Partition function of an Ising spin glass on a random cubic graph

Spins σ = ±1 on sites a to l have H = −ΣJσσ′ over 18 bonds.
J = 1: ab, bf, bg, ce, ck, df, di, dk, ej, hk, ij
J = −1: af, ag, cl, el, gl, hi, hj
Bound ln Z at kT = 2.

Bounds are rounded outwards (lower ones down, upper ones up), and the gaps between them come from the printed numbers.

As a trial state, keep only the tree ag, bf, ck, cl, df, dk, ej, el, gl, hi, ij. Correlations multiply along it, with t = tanh(1/2) = 0.4621, so the other bonds' J⟨σσ⟩ are: ab via glckdf, −t⁷; af via glckd, t⁶; bg via fdkcl, t⁶; ce via l, t²; di via kclej, t⁶; hj via i, t²; hk via ijelc, −t⁶. Gibbs–Bogoliubov adds (2t² + 2t⁶ − t⁷)/T to 12 ln 2 + 11 ln cosh(1/2), so ln Z ≥ 9.860. Retuning the tree's correlations gives 9.973, with cl moving most, to −0.69.

If a random tree contains each bond with probability ρ, then H is the mean of tree models with couplings J/ρ, and convexity bounds ln Z from above. With the two trees
ag, bf, bg, ce, ck, cl, di, dk, gl, hk, ij
ab, af, cl, df, di, ej, el, gl, hi, hj, hk
equally likely, ln Z ≤ 12 ln 2 + 7 ln cosh(1) + 4 ln cosh(1/2) ≤ 11.835. Over all 4,720 spanning trees, ρ is the effective resistance: it runs from 1/2 on ab to 463/590 on df. That gives 11.680.

Any n sites can hold Σρ ≤ n − 1, and within that limit the best ρ evens out |J|/ρ. Taking the densest part each time, and then contracting it, gives the bonds among a, b, f, g, with Σ|J| = 5 for three tree bonds; then the rest, with Σ|J| = 13 for eight tree bonds. So ln Z ≤ 12 ln 2 + 3 ln cosh(5/6) + 8 ln cosh(13/16) ≤ 11.651, whatever the signs.

Splitting Z by the relative signs of some spins merges them into one, which feels the sum of their fields. Each line bounds one branch's ln Z with its own best ρ, after any constant ΣJσσ′/T among the merged spins.
a = b: field 0; 1/2 + 11 ln 2 + 7 ln cosh(11/14) + 2 ln cosh(1/2) ≤ 10.335
a = −b: field −2f − 2g; −1/2 + 11 ln 2 + 2 ln cosh(1) + 8 ln cosh(13/16) ≤ 10.385
a = b = f: field d; 1/2 + 10 ln 2 + 7 ln cosh(11/14) + 2 ln cosh(1/2) ≤ 9.641
a = b = −f: field −d; 1/2 + 10 ln 2 + 7 ln cosh(11/14) + 2 ln cosh(1/2) ≤ 9.641
a = −b = f: field d − 2g; −3/2 + 10 ln 2 + ln cosh(1) + 8 ln cosh(13/16) ≤ 8.259
a = −b = −f: field −d − 2g; 1/2 + 10 ln 2 + ln cosh(1) + 8 ln cosh(13/16) ≤ 10.259
a = b = f = i: field 2d − h + j; 1/2 + 9 ln 2 + ln cosh(1) + 6 ln cosh(5/6) + ln cosh(1/2) ≤ 9.1714
a = b = f = −i: field h − j; 1/2 + 9 ln 2 + 6 ln cosh(3/4) + 2 ln cosh(1/2) ≤ 8.5282
a = b = −f = i: field −h + j; 1/2 + 9 ln 2 + 6 ln cosh(3/4) + 2 ln cosh(1/2) ≤ 8.5282
a = b = −f = −i: field −2d + h − j; 1/2 + 9 ln 2 + ln cosh(1) + 6 ln cosh(5/6) + ln cosh(1/2) ≤ 9.1714
a = −b = f = i: field 2d − 2g − h + j; −3/2 + 9 ln 2 + 2 ln cosh(1) + 6 ln cosh(11/12) ≤ 7.8370
a = −b = f = −i: field −2g + h − j; −3/2 + 9 ln 2 + ln cosh(1) + 6 ln cosh(5/6) + ln cosh(1/2) ≤ 7.1714
a = −b = −f = i: field −2g − h + j; 1/2 + 9 ln 2 + ln cosh(1) + 6 ln cosh(5/6) + ln cosh(1/2) ≤ 9.1714
a = −b = −f = −i: field −2d − 2g + h − j; 1/2 + 9 ln 2 + 2 ln cosh(1) + 6 ln cosh(11/12) ≤ 9.8370
The table sums Z over these branches and those of further splits, giving each its own retuned tree for the lower bound. The spins are picked greedily for the upper bound, in an untimed search. Gaps are relative to ln Z − 12 ln 2, which by enumeration is 2.110.
spins merged | ln Z ≥ | ln Z ≤ | gap | time
ab | 10.112 | 11.054 | 45% | 0.1 s
abf | 10.118 | 11.054 | 44% | 0.2 s
abfi | 10.188 | 11.027 | 40% | 0.4 s
abfik | 10.277 | 10.812 | 25% | 0.6 s
abfike | 10.402 | 10.580 | 8.4% | 0.8 s
abfikel | 10.425 | 10.441 | 0.76% | 0.5 s
abfikelh | 10.427 | 10.428 | 0.047% | 0.2 s

Of four rings of 3 bonds, abf and abg are frustrated; of two rings of 4 bonds, dihk is frustrated. Enumeration gives the levels −14 (×2), −12 (×10), −10 (×46), −8 (×152), … and ln Z = 10.428. Bethe's choice ρ = 1 gives 10.480, which the bounds already show to be too high. At other temperatures, without branching, ln Z is bounded as follows.
T | tree ≥ | exact | reweighted ≤
8 | 8.40 | 8.46 | 8.55
4 | 8.69 | 8.87 | 9.22
1 | 15.21 | 15.55 | 19.11
1/2 | 28.76 | 28.79 | 36.71